# Squares built from the electrons' equations of motion: 4 electrons in 4 orbitals of the molecule CC(=[SiH2])OCl with its O–C2–Si–H9 dihedral at 135°

The molecule C₂H₅ClOSi (SMILES CC(=[SiH2])OCl, with its heavy atoms numbered from the left), turned about its C2–Si bond so that the dihedral O–C2–Si–H9 is 135° (from 164°). Bond lengths in Å: C2–Si 1.82; C2–O 1.27; O–Cl 2.02. We keep 4 electrons in 4 atom-centred combinations of RHF/6-31G orbitals, and freeze the other 52. They are 1 = p(C2), 2 = p(Si), 3 = p(O), 4 = p(Cl→O). Only the Coulomb integrals (pp|qq) are kept, and the mean field of the others is included in h.

H = Σ h_pq E_pq + ½ Σ (pq|rs) (E_pq E_rs − δ_qr E_ps), where E_pq = a†_p↑ a_q↑ + a†_p↓ a_q↓. It is defined by these rounded integrals, in units of 10 millihartree, with h_pq = h_qp and (pq|rs) = (qp|rs) = (rs|pq). Any others are zero.
h11 = −126, h22 = −86, h33 = −163, h44 = −123, h12 = −9, h13 = −18, h14 = −1, h24 = −1, h34 = 15
(11|11) = 65, (11|22) = 25, (11|33) = 37, (11|44) = 19, (22|22) = 37, (22|33) = 20, (22|44) = 14, (33|33) = 85, (33|44) = 31, (44|44) = 55

Proved bounds are rounded outwards, and the gaps between them come from the printed numbers. Means, estimates and other approximate numbers below are rounded one at a time, so a list of them can miss its exact total in the last digit, and one that shows as zero may just be small. The bounds and gains that are used to compare choices come from unrounded coefficients, so a proof with rounded ones can differ from them. Choices that are combined are tuned again together, so their gains do not simply add.

The aim is to bound the lowest energy E of 4 electrons from below, with one pair of squares for each spin orbital. Write a1 = a_1↑, s1↓ = 2 a†_1↓ a_1↓ − 1, z1 = E_11 − 1, T12 = E_12 + E_21 and |A|² = A†A. In these terms,
H = −352 − 12.5 z1 − 8.5 z2 − 32.5 z3 − 31.5 z4 − 9 T12 − 18 T13 − T14 − T24 + 15 T34 + 32.5 z1² + 18.5 z2² + 42.5 z3² + 27.5 z4² + 25 z1 z2 + 37 z1 z3 + 19 z1 z4 + 20 z2 z3 + 14 z2 z4 + 31 z3 z4

## A trial state

For an upper bound use a Gutzwiller state ψ. Start from the determinant with these molecular orbitals, given as unnormalized combinations of orbitals 1 to 4:
two electrons in each of (20, 15, 17, 0) and (1, 4, −5, 10)
Expand it in occupations of the original orbitals, and multiply each term by g_p for every doubly occupied p, with g = (0.7, 0.4, 0.7, 0.45).
Summing exactly over its determinants gives, after rounding,
⟨z⟩ ≈ (−0.03, −0.23, 0.11, 0.15), with the variances (0.34, 0.26, 0.34, 0.27)
⟨T12⟩ ≈ 1.30, ⟨T13⟩ ≈ 1.22, ⟨T14⟩ ≈ 0.35, ⟨T24⟩ ≈ 1.00, ⟨T34⟩ ≈ −1.33
and E ≤ −390.11.

## The squares

The commutator [a_p, H] is a sum of hops h_pq a_q, plus a_p times the potential of the other electrons. Take an operator of that form, with adjustable coefficients:
B_p = (φ_p + Δ_p s_p↓) a_p + Σ f_pq a_q, with φ_p = v_p + Σ Λ_pq z_q, and both sums over q ≠ p.
If B_p were exactly [a_p, H − μN], and removing an electron from p and adding one to it each cost a sharp energy w, measured from the chemical potential μ, then w a_p + B_p and w a_p† − B_p† would both annihilate the ground state. Scaling w and B_p together only changes the weight of their squares, so our w needn't be that energy. So let G_p be (|w a_p + B_p|² + |w a_p† − B_p†|²)/4w, plus the same with the spins exchanged. Its terms with six fermion operators cancel, and expanding gives
G_p = w/2 + ½ Σ f_pq (1 − Λ_pq/2w) T_pq + Δ_p (2 z_p² − 1) + (1 + Δ_p/w) φ_p z_p + (Σ f_pq² + Δ_p² + φ_p²)/2w ≥ 0.
We allow an f_pq only where h_pq isn't zero. Then f_pq + f_qp ≈ 2 h_pq would pay for a whole hop, though it is usually best to pay for only part. Each Δ_p takes 2 Δ_p z_p² out of the repulsion, and the constant is least when w² ≈ Σ f_pq² + Δ_p² + v_p². Whatever hopping is left over can still be bounded by filling levels, and whatever repulsion is left over can be dropped, so long as it stays positive.

## Using only each orbital's own repulsion

Begin with every Λ = 0. For charges that add up to zero, the repulsion is at least about 11.6 Σ z², so equal Δ could be at most about 5.8. Tuning all the coefficients numerically, and keeping the best of five attempts after rounding, gives
w1 = 20.1, B1 = (2.4 + 8.2 s1↓) a1 − 12.5 a2 − 13 a3 − 2.9 a4
w2 = 1, B2 = (0.5 + 0.7 s2↓) a2 − 0.6 a1 − 0.3 a4
w3 = 20.1, B3 = (−4 + 7.6 s3↓) a3 − 13 a1 + 13 a4
w4 = 14.1, B4 = (−6 + 9.3 s4↓) a4 − 2 a1 − 4.2 a2 + 9.1 a3

Expanded and rounded, without the terms that round to zero, these give
G1 ≈ 12 + 3.4 z1 − 6.3 T12 − 6.5 T13 − 1.5 T14 + 16.4 z1²
G2 ≈ 0.4 + 0.9 z2 − 0.3 T12 − 0.2 T24 + 1.4 z2²
G3 ≈ 12.7 − 5.5 z3 − 6.5 T13 + 6.5 T34 + 15.2 z3²
G4 ≈ 5.8 − 10 z4 − T14 − 2.1 T24 + 4.6 T34 + 18.6 z4²

What the unrounded G leave is
H − Σ G ≈ −382.9 − 15.9 z1 − 9.4 z2 − 27 z3 − 21.5 z4 − 2.5 T12 − 5 T13 + 1.5 T14 + 1.3 T24 + 4 T34 + 16.1 z1² + 17.1 z2² + 27.3 z3² + 8.9 z4² + 25 z1 z2 + 37 z1 z3 + 19 z1 z4 + 20 z2 z3 + 14 z2 z4 + 31 z3 z4
Exact elimination shows that its quadratic part W(z), before rounding, is nonnegative for charges that add up to zero, so we can drop the square W(z − m), with the tuned centre m = (0, −0.36, 0.07, 0.29), which has the same sum as z. With the unrounded coefficients, that leaves a constant of at least −311.01 and a matrix of terms in the E_pq whose eigenvalues, rounded down, are −27.1, −17.2, −17.16 and −12.17. Filling the lowest gives E ≥ −311.01 − 2·27.1 − 2·17.2 = −399.61.

The lower bound is at most 9.50 below the upper bound. Evaluating each nonnegative part in ψ shows where that slack lies.

| part | slack |
| --- | --- |
| G1 | 0.91 |
| G2 | 0.10 |
| G3 | 0.84 |
| G4 | 1.26 |
| the dropped square W(z − m) | 5.16 |
| the one-electron part, above its minimum | 1.23 |

## Adding the other orbitals' charges

The Δ are limited by the patterns of charges on which W nearly vanishes, and it is smallest on about (−1.0, 0.7, 1.0, −0.7). These squares make each charge fluctuate, but say nothing about how different charges are correlated, so the bound acts as if they fluctuated together in the cheapest way. A term Λ_pq lets G_p limit the covariance of z_p and z_q, so it should help most where the covariance that the bound assumes is furthest from that in ψ. The table has every pair. The last column is the gain from allowing that pair's two Λ (computed, allowing several squares for each orbital, and not proved).

| pair | covariance that the bound assumes | in ψ | gain |
| --- | --- | --- | --- |
| 1–2 | −0.21 | −0.14 | 0.97 |
| 1–3 | −0.30 | −0.15 | 1.62 |
| 1–4 | 0.21 | −0.04 | 2.18 |
| 2–3 | 0.21 | −0.04 | 2.20 |
| 2–4 | −0.15 | −0.08 | 1.27 |
| 3–4 | −0.22 | −0.15 | 1.01 |

A pair can help with others though not alone, so we start from all those in the table, and leave out each in turn, smallest gain first, if 90% of their combined gain remains. With several squares still allowed, all the pairs in the table would together gain about 2.62, and 1–3 and 2–3 alone give 2.50 of that. Tuning again as before, with just one G for each orbital, gives
w1 = 18.6, B1 = (2.1 + 9 s1↓ + 3.3 z3) a1 − 11 a2 − 10.9 a3 − 2.4 a4
w2 = 4.9, B2 = (2.8 + 3.6 s2↓ − 0.5 z3) a2 − 2.9 a1 − a4
w3 = 21.7, B3 = (−8.3 + 8.1 s3↓ − 5.4 z1 − 10 z2) a3 − 15.8 a1 + 13.6 a4
w4 = 15.4, B4 = (−6.9 + 11.1 s4↓) a4 − 2 a1 − 3.2 a2 + 9.7 a3

Expanded and rounded, without the terms that round to zero, these give
G1 ≈ 9.2 + 3.1 z1 + 0.4 z3 − 5.5 T12 − 5 T13 − 1.2 T14 + 18 z1² + 0.3 z3² + 4.9 z1 z3
G2 ≈ 1.9 + 4.9 z2 − 0.3 z3 − 1.5 T12 − 0.5 T24 + 7.2 z2² − 0.9 z2 z3
G3 ≈ 15.9 + 2.1 z1 + 3.8 z2 − 11.4 z3 − 8.9 T13 + 6.8 T34 + 0.7 z1² + 2.3 z2² + 16.2 z3² + 2.5 z1 z2 − 7.4 z1 z3 − 13.7 z2 z3
G4 ≈ 5.7 − 11.9 z4 − T14 − 1.6 T24 + 4.9 T34 + 22.2 z4²

What the unrounded G leave is
H − Σ G ≈ −384.7 − 17.7 z1 − 17.2 z2 − 21.2 z3 − 19.6 z4 − 2.1 T12 − 4.2 T13 + 1.2 T14 + 1.1 T24 + 3.4 T34 + 13.8 z1² + 9 z2² + 26 z3² + 5.3 z4² + 22.5 z1 z2 + 39.5 z1 z3 + 19 z1 z4 + 34.6 z2 z3 + 14 z2 z4 + 31 z3 z4
Exact elimination shows that its quadratic part W(z), before rounding, is nonnegative for charges that add up to zero, so we can drop the square W(z − m), with the tuned centre m = (−0.03, 0.01, 0.09, −0.07), which has the same sum as z. With the unrounded coefficients, that leaves a constant of at least −315.53 and a matrix of terms in the E_pq whose eigenvalues, rounded down, are −24.48, −16.32, −16.26 and −12.1. Filling the lowest gives E ≥ −315.53 − 2·24.48 − 2·16.32 = −397.13.

The lower bound is at most 7.02 below the upper bound. Evaluating each nonnegative part in ψ shows where that slack lies.

| part | slack |
| --- | --- |
| G1 | 1.00 |
| G2 | 0.73 |
| G3 | 2.07 |
| G4 | 1.99 |
| the dropped square W(z − m) | 0.19 |
| the one-electron part, above its minimum | 1.03 |
| rounding of the total and of the rows above | 0.01 |

## Result

So −397.13 ≤ E ≤ −390.11 is proved for this Hamiltonian. The window is 7.02 wide (about 70 millihartree). Diagonalizing in floating point gives E ≈ −390.54, which isn't part of the proof.

# The same method for the out-of-plane π electrons of the radical [CH2]C=C=S

The radical C₃H₃S (SMILES [CH2]C=C=S, with its heavy atoms numbered from the left). Bond lengths in Å: C1–C2 1.37; C2–C3 1.34. We keep 5 electrons in 4 atom-centred combinations of ROHF/cc-pVDZ orbitals of the doublet, and freeze the other 32. They are 1 = p(C1), 2 = p(C2), 3 = p(C3), 4 = p(S). Only the Coulomb integrals (pp|qq) are kept, and the mean field of the others is included in h.

H = Σ h_pq E_pq + ½ Σ (pq|rs) (E_pq E_rs − δ_qr E_ps), where E_pq = a†_p↑ a_q↑ + a†_p↓ a_q↓. It is defined by these rounded integrals, in units of 10 millihartree, with h_pq = h_qp and (pq|rs) = (qp|rs) = (rs|pq). Any others are zero.
h11 = −120, h22 = −145, h33 = −158, h44 = −140, h12 = −14, h13 = 3, h14 = −1, h23 = −15, h24 = 3, h34 = −13
(11|11) = 57, (11|22) = 32, (11|33) = 20, (11|44) = 13, (22|22) = 63, (22|33) = 34, (22|44) = 17, (33|33) = 62, (33|44) = 29, (44|44) = 48

The aim is to bound the lowest energy E of 5 electrons from below, with one pair of squares for each spin orbital. Write a1 = a_1↑, s1↓ = 2 a†_1↓ a_1↓ − 1, z1 = E_11 − 1, T12 = E_12 + E_21 and |A|² = A†A. In these terms,
H = −418 − 26.5 z1 − 30.5 z2 − 44 z3 − 57 z4 − 14 T12 + 3 T13 − T14 − 15 T23 + 3 T24 − 13 T34 + 28.5 z1² + 31.5 z2² + 31 z3² + 24 z4² + 32 z1 z2 + 20 z1 z3 + 13 z1 z4 + 34 z2 z3 + 17 z2 z4 + 29 z3 z4

## A trial state

For an upper bound use a Gutzwiller state ψ. Start from the determinant with these molecular orbitals, given as unnormalized combinations of orbitals 1 to 4:
two electrons in each of (10, 10, 7, 1) and (−2, −1, 4, 10)
one up electron in (10, −3, −10, 6)
Expand it in occupations of the original orbitals, and multiply each term by g_p for every doubly occupied p, with g = (0.4, 0.8, 0.7, 0.7).
Summing exactly over its determinants gives, after rounding,
⟨z⟩ ≈ (0.02, 0.11, 0.10, 0.77), with the variances (0.20, 0.36, 0.32, 0.19)
⟨T12⟩ ≈ 1.25, ⟨T13⟩ ≈ −0.14, ⟨T14⟩ ≈ −0.05, ⟨T23⟩ ≈ 1.23, ⟨T24⟩ ≈ −0.54, ⟨T34⟩ ≈ 0.88
and E ≤ −484.13.

## Using only each orbital's own repulsion

Begin with every Λ = 0. For charges that add up to zero, the repulsion is at least about 10.4 Σ z², so equal Δ could be at most about 5.2. Tuning all the coefficients numerically, and keeping the best of five attempts after rounding, gives
w1 = 2.8, B1 = (−0.5 + 1.9 s1↓) a1 − 1.9 a2 + 0.5 a3 + 0.1 a4
w2 = 27.2, B2 = (−2.9 + 8.3 s2↓) a2 − 19 a1 − 16.5 a3 + 5.7 a4
w3 = 1.9, B3 = (−0.4 + 1.1 s3↓) a3 + 0.3 a1 − 1.1 a2 − 0.9 a4
w4 = 14.8, B4 = (−16.7 + 10 s4↓) a4 + 0.8 a1 + 3.1 a2 − 7.4 a3

Expanded and rounded, without the terms that round to zero, these give
G1 ≈ 0.9 − 0.8 z1 − T12 + 0.3 T13 + 0.1 T14 + 3.8 z1²
G2 ≈ 19 − 3.8 z2 − 9.5 T12 − 8.3 T23 + 2.9 T24 + 16.6 z2²
G3 ≈ 0.8 − 0.6 z3 + 0.2 T13 − 0.6 T23 − 0.5 T34 + 2.2 z3²
G4 ≈ 12.4 − 28 z4 + 0.4 T14 + 1.6 T24 − 3.7 T34 + 20 z4²

What the unrounded G leave is
H − Σ G ≈ −451 − 25.7 z1 − 26.7 z2 − 43.4 z3 − 29 z4 − 3.6 T12 + 2.6 T13 − 1.5 T14 − 6.2 T23 − 1.4 T24 − 8.9 T34 + 24.7 z1² + 14.9 z2² + 28.8 z3² + 4 z4² + 32 z1 z2 + 20 z1 z3 + 13 z1 z4 + 34 z2 z3 + 17 z2 z4 + 29 z3 z4
Exact elimination shows that its quadratic part W(z), before rounding, is nonnegative for charges that add up to zero, so we can drop the square W(z − m), with the tuned centre m = (0.11, 0.11, 0.13, 0.65), which has the same sum as z. With the unrounded coefficients, that leaves a constant of at least −421.48 and a matrix of terms in the E_pq whose eigenvalues, rounded down, are −24.42, −8.21, −8.05 and 2.72. Filling the lowest gives E ≥ −421.48 − 2·24.42 − 2·8.21 − 8.05 = −494.79.

The lower bound is at most 10.66 below the upper bound.

| part | slack |
| --- | --- |
| G1 | 0.41 |
| G2 | 1.16 |
| G3 | 0.35 |
| G4 | 2.28 |
| the dropped square W(z − m) | 5.06 |
| the one-electron part, above its minimum | 1.41 |
| rounding of the total and of the rows above | −0.01 |

## Adding the other orbitals' charges

The Δ are limited by the patterns of charges on which W nearly vanishes, and it is smallest on about (−0.6, 1.0, −0.6, 0.2). The table has every pair. The last column is the gain from allowing that pair's two Λ (computed, allowing several squares for each orbital, and not proved).

| pair | covariance that the bound assumes | in ψ | gain |
| --- | --- | --- | --- |
| 1–2 | −0.23 | −0.14 | 1.05 |
| 1–3 | 0.18 | −0.04 | 1.69 |
| 1–4 | −0.10 | −0.02 | 0.84 |
| 2–3 | −0.26 | −0.17 | 1.14 |
| 2–4 | 0.14 | −0.05 | 1.43 |
| 3–4 | −0.13 | −0.11 | 0.77 |

A pair can help with others though not alone, so we start from all those in the table, and leave out each in turn, smallest gain first, if 90% of their combined gain remains. With several squares still allowed, all the pairs in the table would together gain about 2.37, and 1–3 and 2–3 alone give 2.29 of that. Tuning again as before, with just one G for each orbital, gives
w1 = 8.7, B1 = (−1.4 + 6 s1↓ − 2.1 z3) a1 − 6.1 a2 + 1.4 a3 + 0.3 a4
w2 = 25.1, B2 = (−2.4 + 7.4 s2↓ + 1.7 z3) a2 − 17.5 a1 − 14.7 a3 + 5.9 a4
w3 = 5.2, B3 = (0.3 + 2.4 s3↓ − 8.2 z1 − 5.3 z2) a3 + 1.4 a1 − 4.8 a2 − 2.6 a4
w4 = 16, B4 = (−18.2 + 10.3 s4↓) a4 + 0.5 a1 + 3.8 a2 − 7.9 a3

Expanded and rounded, without the terms that round to zero, these give
G1 ≈ 2.8 − 2.4 z1 + 0.3 z3 − 3.1 T12 + 0.8 T13 + 0.2 T14 + 12 z1² + 0.3 z3² − 3.5 z1 z3
G2 ≈ 17.5 − 3.1 z2 − 0.2 z3 − 8.8 T12 − 7.1 T23 + 3 T24 + 14.8 z2² + 0.1 z3² + 2.2 z2 z3
G3 ≈ 3.8 − 0.5 z1 − 0.3 z2 + 0.4 z3 + 1.3 T13 − 3.6 T23 − 1.3 T34 + 6.5 z1² + 2.7 z2² + 4.8 z3² + 8.4 z1 z2 − 12 z1 z3 − 7.7 z2 z3
G4 ≈ 13.8 − 29.9 z4 + 0.3 T14 + 1.9 T24 − 4 T34 + 20.6 z4²

What the unrounded G leave is
H − Σ G ≈ −455.8 − 23.7 z1 − 27.1 z2 − 44.6 z3 − 27.1 z4 − 2.2 T12 + T13 − 1.4 T14 − 4.3 T23 − 1.9 T24 − 7.8 T34 + 10 z1² + 14 z2² + 25.9 z3² + 3.4 z4² + 23.6 z1 z2 + 35.5 z1 z3 + 13 z1 z4 + 39.5 z2 z3 + 17 z2 z4 + 29 z3 z4
Exact elimination shows that its quadratic part W(z), before rounding, is nonnegative for charges that add up to zero, so we can drop the square W(z − m), with the tuned centre m = (0.34, −0.01, 0.09, 0.58), which has the same sum as z. With the unrounded coefficients, that leaves a constant of at least −423.33 and a matrix of terms in the E_pq whose eigenvalues, rounded down, are −23.02, −7.73, −7.64 and −1.6. Filling the lowest gives E ≥ −423.33 − 2·23.02 − 2·7.73 − 7.64 = −492.47.

The lower bound is at most 8.34 below the upper bound.

| part | slack |
| --- | --- |
| G1 | 1.52 |
| G2 | 1.02 |
| G3 | 2.53 |
| G4 | 2.23 |
| the dropped square W(z − m) | 0.22 |
| the one-electron part, above its minimum | 0.83 |
| rounding of the total and of the rows above | −0.01 |

## Result

So −492.47 ≤ E ≤ −484.13 is proved for this Hamiltonian. The window is 8.34 wide (about 83 millihartree). Diagonalizing in floating point gives E ≈ −484.76, which isn't part of the proof.

# The same method for 3 electrons in 4 orbitals of the radical B=[C]C(=C)F

The radical C₃H₃BF (SMILES B=[C]C(=C)F, with its heavy atoms numbered from the left). Bond lengths in Å: B–C2, C3–C4 1.36; C2–C3 1.38. We keep 3 electrons in 4 atom-centred combinations of ROHF/6-31G orbitals of the doublet, and freeze the other 32. They are 1 = p(B), 2 = p(C2), 3 = p(C3), 4 = p(C4). Only the Coulomb integrals (pp|qq) are kept, and the mean field of the others is included in h.

H = Σ h_pq E_pq + ½ Σ (pq|rs) (E_pq E_rs − δ_qr E_ps), where E_pq = a†_p↑ a_q↑ + a†_p↓ a_q↓. It is defined by these rounded integrals, in units of 5 millihartree, with h_pq = h_qp and (pq|rs) = (qp|rs) = (rs|pq). Any others are zero.
h11 = −106, h22 = −173, h33 = −203, h44 = −179, h12 = −30, h13 = 4, h14 = −1, h23 = −30, h24 = 3, h34 = −30
(11|11) = 99, (11|22) = 63, (11|33) = 36, (11|44) = 27, (22|22) = 128, (22|33) = 66, (22|44) = 41, (33|33) = 130, (33|44) = 66, (44|44) = 119

The aim is to bound the lowest energy E of 3 electrons from below, with one pair of squares for each spin orbital. Write a1 = a_1↑, s1↓ = 2 a†_1↓ a_1↓ − 1, z1 = E_11 − 1, T12 = E_12 + E_21 and |A|² = A†A. In these terms,
H = −362 + 69.5 z1 + 61 z2 + 30 z3 + 14.5 z4 − 30 T12 + 4 T13 − T14 − 30 T23 + 3 T24 − 30 T34 + 49.5 z1² + 64 z2² + 65 z3² + 59.5 z4² + 63 z1 z2 + 36 z1 z3 + 27 z1 z4 + 66 z2 z3 + 41 z2 z4 + 66 z3 z4

## A trial state

For an upper bound use a Gutzwiller state ψ. Start from the determinant with these molecular orbitals, given as unnormalized combinations of orbitals 1 to 4:
two electrons in (3, 9, 17, 20)
one up electron in (14, 20, 1, −12)
Expand it in occupations of the original orbitals, and multiply each term by g_p for every doubly occupied p, with g = (0.75, 0.7, 0.85, 0.45).
Summing exactly over its determinants gives, after rounding,
⟨z⟩ ≈ (−0.68, −0.25, −0.03, −0.05), with the variances (0.22, 0.29, 0.34, 0.27)
⟨T12⟩ ≈ 0.93, ⟨T13⟩ ≈ 0.28, ⟨T14⟩ ≈ −0.16, ⟨T23⟩ ≈ 0.86, ⟨T24⟩ ≈ 0.20, ⟨T34⟩ ≈ 1.59
and E ≤ −451.65.

## Using only each orbital's own repulsion

Begin with every Λ = 0. For charges that add up to zero, the repulsion is at least about 22.06 Σ z², so equal Δ could be at most about 11.0. Tuning all the coefficients numerically, and keeping the best of five attempts after rounding, gives
w1 = 27.8, B1 = (28.5 + 19.2 s1↓) a1 − 14.6 a2 − 4.9 a3 + 4 a4
w2 = 4.4, B2 = (1.3 + 2.7 s2↓) a2 − 2.3 a1 − 2.4 a3 − 0.5 a4
w3 = 61.7, B3 = (6.1 + 17.3 s3↓) a3 − 10.8 a1 − 34.1 a2 − 46.9 a4
w4 = 10.9, B4 = (2.4 + 6.6 s4↓) a4 + 1.6 a1 − 1.3 a2 − 8.3 a3

Expanded and rounded, without the terms that round to zero, these give
G1 ≈ 20.5 + 48.2 z1 − 7.3 T12 − 2.5 T13 + 2 T14 + 38.4 z1²
G2 ≈ 1.8 + 2.1 z2 − 1.2 T12 − 1.2 T23 − 0.3 T24 + 5.4 z2²
G3 ≈ 44.5 + 7.8 z3 − 5.4 T13 − 17.1 T23 − 23.5 T34 + 34.6 z3²
G4 ≈ 4.5 + 3.9 z4 + 0.8 T14 − 0.7 T24 − 4.2 T34 + 13.2 z4²

What the unrounded G leave is
H − Σ G ≈ −433.2 + 21.3 z1 + 58.9 z2 + 22.2 z3 + 10.6 z4 − 21.6 T12 + 11.9 T13 − 3.8 T14 − 11.8 T23 + 3.9 T24 − 2.4 T34 + 11.1 z1² + 58.6 z2² + 30.4 z3² + 46.3 z4² + 63 z1 z2 + 36 z1 z3 + 27 z1 z4 + 66 z2 z3 + 41 z2 z4 + 66 z3 z4
Exact elimination shows that its quadratic part W(z), before rounding, is nonnegative for charges that add up to zero, so we can drop the square W(z − m), with the tuned centre m = (−0.54, −0.21, −0.11, −0.14), which has the same sum as z. With the unrounded coefficients, that leaves a constant of at least −371.23 and a matrix of terms in the E_pq whose eigenvalues, rounded down, are −33.81, −33.77, −33.19 and 16.57. Filling the lowest gives E ≥ −371.23 − 2·33.81 − 33.77 = −472.62.

The lower bound is at most 20.97 below the upper bound.

| part | slack |
| --- | --- |
| G1 | 6.25 |
| G2 | 1.04 |
| G3 | 2.49 |
| G4 | 1.07 |
| the dropped square W(z − m) | 8.93 |
| the one-electron part, above its minimum | 1.19 |

## Adding the other orbitals' charges

The Δ are limited by the patterns of charges on which W nearly vanishes, and it is smallest on about (−0.3, −0.2, 1.0, −0.5). The table has every pair. The last column is the gain from allowing that pair's two Λ (computed, allowing several squares for each orbital, and not proved).

| pair | covariance that the bound assumes | in ψ | gain |
| --- | --- | --- | --- |
| 1–2 | −0.12 | −0.17 | 1.44 |
| 1–3 | 0.14 | −0.03 | 2.29 |
| 1–4 | −0.12 | −0.02 | 1.47 |
| 2–3 | −0.24 | −0.09 | 1.90 |
| 2–4 | 0.18 | −0.03 | 2.73 |
| 3–4 | −0.26 | −0.22 | 1.95 |

A pair can help with others though not alone, so we start from all those in the table, and leave out each in turn, smallest gain first, if 90% of their combined gain remains. With several squares still allowed, all the pairs in the table would together gain about 4.21, and 2–4 and 3–4 alone give 4.07 of that. Tuning again as before, with just one G for each orbital, gives
w1 = 24.9, B1 = (25.9 + 16.9 s1↓) a1 − 13.2 a2 − 4.6 a3 + 3.5 a4
w2 = 12.3, B2 = (3.1 + 7.9 s2↓ − 4.2 z4) a2 − 6.5 a1 − 6.5 a3 − 1.1 a4
w3 = 57.7, B3 = (8 + 21.6 s3↓ + 13.5 z4) a3 − 10.7 a1 − 30.3 a2 − 38.7 a4
w4 = 34.3, B4 = (6.5 + 22.8 s4↓ − 6.5 z2 + 9.4 z3) a4 + 4.8 a1 − 2.8 a2 − 22.5 a3

Expanded and rounded, without the terms that round to zero, these give
G1 ≈ 18.9 + 43.5 z1 − 6.6 T12 − 2.3 T13 + 1.8 T14 + 33.8 z1²
G2 ≈ 4.7 + 5.1 z2 − 1.1 z4 − 3.3 T12 − 3.3 T23 − 0.6 T24 + 15.8 z2² + 0.7 z4² − 6.9 z2 z4
G3 ≈ 33.8 + 11 z3 + 1.9 z4 − 5.4 T13 − 15.2 T23 − 17.1 T34 + 43.2 z3² + 1.6 z4² + 18.6 z3 z4
G4 ≈ 10.4 − 1.2 z2 + 1.8 z3 + 10.8 z4 + 2.4 T14 − 1.5 T24 − 9.7 T34 + 0.6 z2² + 1.3 z3² + 45.6 z4² − 1.8 z2 z3 − 10.8 z2 z4 + 15.6 z3 z4

What the unrounded G leave is
H − Σ G ≈ −429.7 + 26 z1 + 57.1 z2 + 17.2 z3 + 2.9 z4 − 20.2 T12 + 11.7 T13 − 5.2 T14 − 11.6 T23 + 5.2 T24 − 3.2 T34 + 15.7 z1² + 47.6 z2² + 20.5 z3² + 11.6 z4² + 63 z1 z2 + 36 z1 z3 + 27 z1 z4 + 67.8 z2 z3 + 58.7 z2 z4 + 31.8 z3 z4
Exact elimination shows that its quadratic part W(z), before rounding, is nonnegative for charges that add up to zero, so we can drop the square W(z − m), with the tuned centre m = (−0.52, −0.09, −0.15, −0.24), which has the same sum as z. With the unrounded coefficients, that leaves a constant of at least −383.47 and a matrix of terms in the E_pq whose eigenvalues, rounded down, are −28.34, −28.33, −27.92 and 20.09. Filling the lowest gives E ≥ −383.47 − 2·28.34 − 28.33 = −468.48.

The lower bound is at most 16.83 below the upper bound.

| part | slack |
| --- | --- |
| G1 | 5.46 |
| G2 | 3.39 |
| G3 | 2.67 |
| G4 | 4.10 |
| the dropped square W(z − m) | 0.19 |
| the one-electron part, above its minimum | 1.01 |
| rounding of the total and of the rows above | 0.01 |

## Result

So −468.48 ≤ E ≤ −451.65 is proved for this Hamiltonian. The window is 16.83 wide (about 84 millihartree). Diagonalizing in floating point gives E ≈ −452.71, which isn't part of the proof.

# The same method for 6 electrons in 6 orbitals of ZnClH₂⁻ with its Zn–H3 and Zn–H4 bonds stretched to 2.70 Å

ZnClH₂⁻, trigonal planar at the metal, with its Zn–H3 and Zn–H4 bonds stretched from 1.58 to 2.70 Å. Bond lengths in Å: Zn–Cl 2.19. We keep 6 electrons in 6 atom-centred combinations of RHF/def2-SVP orbitals, and freeze the other 44. They are 1 = sp(Zn→Cl), 2 = sp(Cl→Zn), 3 = sp(Zn→H3), 4 = s(H3), 5 = sp(Zn→H4), 6 = s(H4). Only the Coulomb integrals (pp|qq) are kept, and the mean field of the others is included in h. Off-diagonal elements of h that are smaller than 20 millihartree are dropped.

H = Σ h_pq E_pq + ½ Σ (pq|rs) (E_pq E_rs − δ_qr E_ps), where E_pq = a†_p↑ a_q↑ + a†_p↓ a_q↓. It is defined by these rounded integrals, in units of 10 millihartree, with h_pq = h_qp and (pq|rs) = (qp|rs) = (rs|pq). Any others are zero.
h11 = −119, h22 = −174, h33 = −112, h44 = −115, h55 = −112, h66 = −115, h12 = −29, h13 = −9, h14 = 3, h15 = −9, h16 = 3, h34 = −11, h35 = −9, h36 = 2, h45 = 2, h56 = −11
(11|11) = 37, (11|22) = 35, (11|33) = 28, (11|44) = 17, (11|55) = 28, (11|66) = 17, (22|22) = 71, (22|33) = 22, (22|44) = 14, (22|55) = 22, (22|66) = 14, (33|33) = 39, (33|44) = 27, (33|55) = 27, (33|66) = 16, (44|44) = 62, (44|55) = 16, (44|66) = 11, (55|55) = 39, (55|66) = 27, (66|66) = 62

The aim is to bound the lowest energy E of 6 electrons from below, with one pair of squares for each spin orbital. Write a1 = a_1↑, s1↓ = 2 a†_1↓ a_1↓ − 1, z1 = E_11 − 1, T12 = E_12 + E_21 and |A|² = A†A. In these terms,
H = −426 + 24.5 z1 − 31.5 z2 + 27.5 z3 + z4 + 27.5 z5 + z6 − 29 T12 − 9 T13 + 3 T14 − 9 T15 + 3 T16 − 11 T34 − 9 T35 + 2 T36 + 2 T45 − 11 T56 + 18.5 z1² + 35.5 z2² + 19.5 z3² + 31 z4² + 19.5 z5² + 31 z6² + 35 z1 z2 + 28 z1 z3 + 17 z1 z4 + 28 z1 z5 + 17 z1 z6 + 22 z2 z3 + 14 z2 z4 + 22 z2 z5 + 14 z2 z6 + 27 z3 z4 + 27 z3 z5 + 16 z3 z6 + 16 z4 z5 + 11 z4 z6 + 27 z5 z6

## A trial state

For an upper bound use a Gutzwiller state ψ. Start from the determinant with these molecular orbitals, given as unnormalized combinations of orbitals 1 to 6:
two electrons in each of (21, 50, 3, −2, 3, −2), (3, −1, 18, 50, 4, −2) and (3, −1, 4, −2, 18, 50)
Expand it in occupations of the original orbitals, and multiply each term by g_p for every doubly occupied p, with g = (1, 0.75, 1, 0.4, 1, 0.4).
Summing exactly over its determinants gives, after rounding,
⟨z⟩ ≈ (−0.55, 0.56, −0.34, 0.33, −0.34, 0.33), with the variances (0.32, 0.31, 0.32, 0.30, 0.32, 0.30)
⟨T12⟩ ≈ 1.59, ⟨T13⟩ ≈ 0.30, ⟨T14⟩ ≈ 0.15, ⟨T15⟩ ≈ 0.30, ⟨T16⟩ ≈ 0.15, ⟨T34⟩ ≈ 1.66, ⟨T35⟩ ≈ 0.45, ⟨T36⟩ ≈ 0.13, ⟨T45⟩ ≈ 0.13, ⟨T56⟩ ≈ 1.66
and E ≤ −532.05.

## Using only each orbital's own repulsion

Begin with every Λ = 0. For charges that add up to zero, the repulsion is at least about 3.09 Σ z², so equal Δ could be at most about 1.5. Tuning all the coefficients numerically, and keeping the best of five attempts after rounding, gives
w1 = 1, B1 = (0.4 − 0.1 s1↓) a1 − 0.8 a2 − 0.3 a3 − 0.1 a4 − 0.3 a5 − 0.1 a6
w2 = 20.5, B2 = (−15.7 + 8.6 s2↓) a2 − 15.6 a1
w3 = 3.9, B3 = (1.4 + 0.9 s3↓) a3 − 1.1 a1 − 2.8 a4 − 1.8 a5 − 0.4 a6
w4 = 13.9, B4 = (−5.8 + 8.9 s4↓) a4 − 1.1 a1 − 10.2 a3 − 1.3 a5
w5 = 3.9, B5 = (1.4 + 0.9 s5↓) a5 − 1.1 a1 − 1.8 a3 − 0.4 a4 − 2.8 a6
w6 = 13.9, B6 = (−5.8 + 8.9 s6↓) a6 − 1.1 a1 − 1.3 a3 − 10.2 a5

Expanded and rounded, without the terms that round to zero, these give
G1 ≈ 1.1 + 0.4 z1 − 0.4 T12 − 0.2 T13 − 0.1 T14 − 0.2 T15 − 0.1 T16 − 0.2 z1²
G2 ≈ 15.4 − 22.3 z2 − 7.8 T12 + 17.2 z2²
G3 ≈ 3 + 1.7 z3 − 0.6 T13 − 1.4 T34 − 0.9 T35 − 0.2 T36 + 1.8 z3²
G4 ≈ 6 − 9.5 z4 − 0.6 T14 − 5.1 T34 − 0.7 T45 + 17.8 z4²
G5 ≈ 3 + 1.7 z5 − 0.6 T15 − 0.9 T35 − 0.2 T45 − 1.4 T56 + 1.8 z5²
G6 ≈ 6 − 9.5 z6 − 0.6 T16 − 0.7 T36 − 5.1 T56 + 17.8 z6²

What the unrounded G leave is
H − Σ G ≈ −460.4 + 24.1 z1 − 9.2 z2 + 25.8 z3 + 10.5 z4 + 25.8 z5 + 10.5 z6 − 20.8 T12 − 8.3 T13 + 3.6 T14 − 8.3 T15 + 3.6 T16 − 4.5 T34 − 7.2 T35 + 2.9 T36 + 2.9 T45 − 4.5 T56 + 18.7 z1² + 18.3 z2² + 17.7 z3² + 13.2 z4² + 17.7 z5² + 13.2 z6² + 35 z1 z2 + 28 z1 z3 + 17 z1 z4 + 28 z1 z5 + 17 z1 z6 + 22 z2 z3 + 14 z2 z4 + 22 z2 z5 + 14 z2 z6 + 27 z3 z4 + 27 z3 z5 + 16 z3 z6 + 16 z4 z5 + 11 z4 z6 + 27 z5 z6
Exact elimination shows that its quadratic part W(z), before rounding, is nonnegative for charges that add up to zero, so we can drop the square W(z − m), with the tuned centre m = (−0.46, 0.54, −0.29, 0.25, −0.29, 0.25), which has the same sum as z. With the unrounded coefficients, that leaves a constant of at least −518.74 and a matrix of terms in the E_pq whose eigenvalues, rounded down, are −23.18, 4.45, 6.4, 6.42, 27.3 and 34.49. Filling the lowest gives E ≥ −518.74 − 2·23.18 + 2·4.45 + 2·6.4 = −543.4.

The lower bound is at most 11.35 below the upper bound.

| part | slack |
| --- | --- |
| G1 | 0.04 |
| G2 | 1.23 |
| G3 | 0.28 |
| G4 | 1.39 |
| G5 | 0.28 |
| G6 | 1.39 |
| the dropped square W(z − m) | 4.05 |
| the one-electron part, above its minimum | 2.70 |
| rounding of the total and of the rows above | −0.01 |

## Adding the other orbitals' charges

The Δ are limited by the patterns of charges on which W nearly vanishes, and it is smallest on about (0.0, 0.0, 1.0, −0.7, −1.0, 0.7). The table has the ten pairs with the largest (pp|qq) + |h_pq|, and we try no others. The last column is the gain from allowing that pair's two Λ (computed, allowing several squares for each orbital, and not proved).

| pair | covariance that the bound assumes | in ψ | gain |
| --- | --- | --- | --- |
| 1–2 | −0.29 | −0.29 | 0.68 |
| 1–3 | −0.14 | −0.01 | 0.02 |
| 1–4 | 0.08 | 0.00 | 0.03 |
| 1–5 | −0.14 | −0.01 | 0.02 |
| 1–6 | 0.08 | 0.00 | 0.03 |
| 2–3 | 0.10 | 0.00 | 0.03 |
| 2–5 | 0.10 | 0.00 | 0.03 |
| 3–4 | −0.24 | −0.27 | 0.74 |
| 3–5 | −0.25 | −0.03 | 0.14 |
| 5–6 | −0.24 | −0.27 | 0.74 |

A pair can help with others though not alone, so we start from all those in the table, and leave out each in turn, smallest gain first, if 90% of their combined gain remains. With several squares still allowed, all the pairs in the table would together gain about 2.83, and 1–2, 2–3, 2–5, 3–4, 3–5 and 5–6 alone give 2.56 of that. Tuning again as before, with just one G for each orbital, gives
w1 = 11.4, B1 = (9.7 − 0.3 s1↓ − 8.1 z2) a1 − 11.5 a2 − 3.1 a3 − 0.4 a4 − 3.1 a5 − 0.4 a6
w2 = 17.6, B2 = (−10.5 + 10.2 s2↓ + 9.4 z1 + z3 + z5) a2 − 9.6 a1
w3 = 7.4, B3 = (5.1 + 2.7 s3↓ − 1.9 z2 − 1.7 z4 + z5) a3 − 2 a1 − 5.7 a4 − 2.9 a5 − 0.2 a6
w4 = 16.7, B4 = (−5.8 + 12.6 s4↓ + 7.5 z3) a4 − 0.6 a1 − 8.9 a3 − 0.5 a5
w5 = 7.4, B5 = (5.1 + 2.7 s5↓ − 1.9 z2 + z3 − 1.7 z6) a5 − 2 a1 − 2.9 a3 − 0.2 a4 − 5.7 a6
w6 = 16.7, B6 = (−5.8 + 12.6 s6↓ + 7.5 z5) a6 − 0.6 a1 − 0.5 a3 − 8.9 a5

Expanded and rounded, without the terms that round to zero, these give
G1 ≈ 16.8 + 9.4 z1 − 6.9 z2 − 7.8 T12 − 1.6 T13 − 0.2 T14 − 1.6 T15 − 0.2 T16 − 0.6 z1² + 2.9 z2² − 7.9 z1 z2
G2 ≈ 7.3 − 5.6 z1 − 16.6 z2 − 0.6 z3 − 0.6 z5 − 3.5 T12 + 2.5 z1² + 20.4 z2² + 14.8 z1 z2 + 0.5 z1 z3 + 0.5 z1 z5 + 1.6 z2 z3 + 1.6 z2 z5 + 0.1 z3 z5
G3 ≈ 6.3 − 1.3 z2 + 7 z3 − 1.2 z4 + 0.7 z5 − T13 − 3.2 T34 − 1.4 T35 − 0.1 T36 + 0.2 z2² + 5.4 z3² + 0.2 z4² + 0.1 z5² − 2.6 z2 z3 + 0.4 z2 z4 − 0.3 z2 z5 − 2.3 z3 z4 + 1.4 z3 z5 − 0.2 z4 z5
G4 ≈ 3.9 − 2.6 z3 − 10.2 z4 − 0.3 T14 − 3.5 T34 − 0.3 T45 + 1.7 z3² + 25.2 z4² + 13.2 z3 z4
G5 ≈ 6.3 − 1.3 z2 + 0.7 z3 + 7 z5 − 1.2 z6 − T15 − 1.4 T35 − 0.1 T45 − 3.2 T56 + 0.2 z2² + 0.1 z3² + 5.4 z5² + 0.2 z6² − 0.3 z2 z3 − 2.6 z2 z5 + 0.4 z2 z6 + 1.4 z3 z5 − 0.2 z3 z6 − 2.3 z5 z6
G6 ≈ 3.9 − 2.6 z5 − 10.2 z6 − 0.3 T16 − 0.3 T36 − 3.5 T56 + 1.7 z5² + 25.2 z6² + 13.2 z5 z6

What the unrounded G leave is
H − Σ G ≈ −470.5 + 20.7 z1 − 5.4 z2 + 23.1 z3 + 12.3 z4 + 23.1 z5 + 12.3 z6 − 17.7 T12 − 6.5 T13 + 3.5 T14 − 6.5 T15 + 3.5 T16 − 4.4 T34 − 6.3 T35 + 2.4 T36 + 2.4 T45 − 4.4 T56 + 16.6 z1² + 11.7 z2² + 12.3 z3² + 5.6 z4² + 12.3 z5² + 5.6 z6² + 28 z1 z2 + 27.5 z1 z3 + 17 z1 z4 + 27.5 z1 z5 + 17 z1 z6 + 23.3 z2 z3 + 13.6 z2 z4 + 23.3 z2 z5 + 13.6 z2 z6 + 16.2 z3 z4 + 24.2 z3 z5 + 16.2 z3 z6 + 16.2 z4 z5 + 11 z4 z6 + 16.2 z5 z6
Exact elimination shows that its quadratic part W(z), before rounding, is nonnegative for charges that add up to zero, so we can drop the square W(z − m), with the tuned centre m = (−0.48, 0.55, −0.28, 0.24, −0.28, 0.25), which has the same sum as z. With the unrounded coefficients, that leaves a constant of at least −521.69 and a matrix of terms in the E_pq whose eigenvalues, rounded down, are −22.11, 5.47, 6.91, 6.93, 25.76 and 27.67. Filling the lowest gives E ≥ −521.69 − 2·22.11 + 2·5.47 + 2·6.91 = −541.15.

The lower bound is at most 9.10 below the upper bound.

| part | slack |
| --- | --- |
| G1 | 0.50 |
| G2 | 0.89 |
| G3 | 0.64 |
| G4 | 1.56 |
| G5 | 0.64 |
| G6 | 1.56 |
| the dropped square W(z − m) | 1.26 |
| the one-electron part, above its minimum | 2.06 |
| rounding of the total and of the rows above | −0.01 |

## Result

So −541.15 ≤ E ≤ −532.05 is proved for this Hamiltonian. The window is 9.10 wide (about 91 millihartree). Diagonalizing in floating point gives E ≈ −532.38, which isn't part of the proof.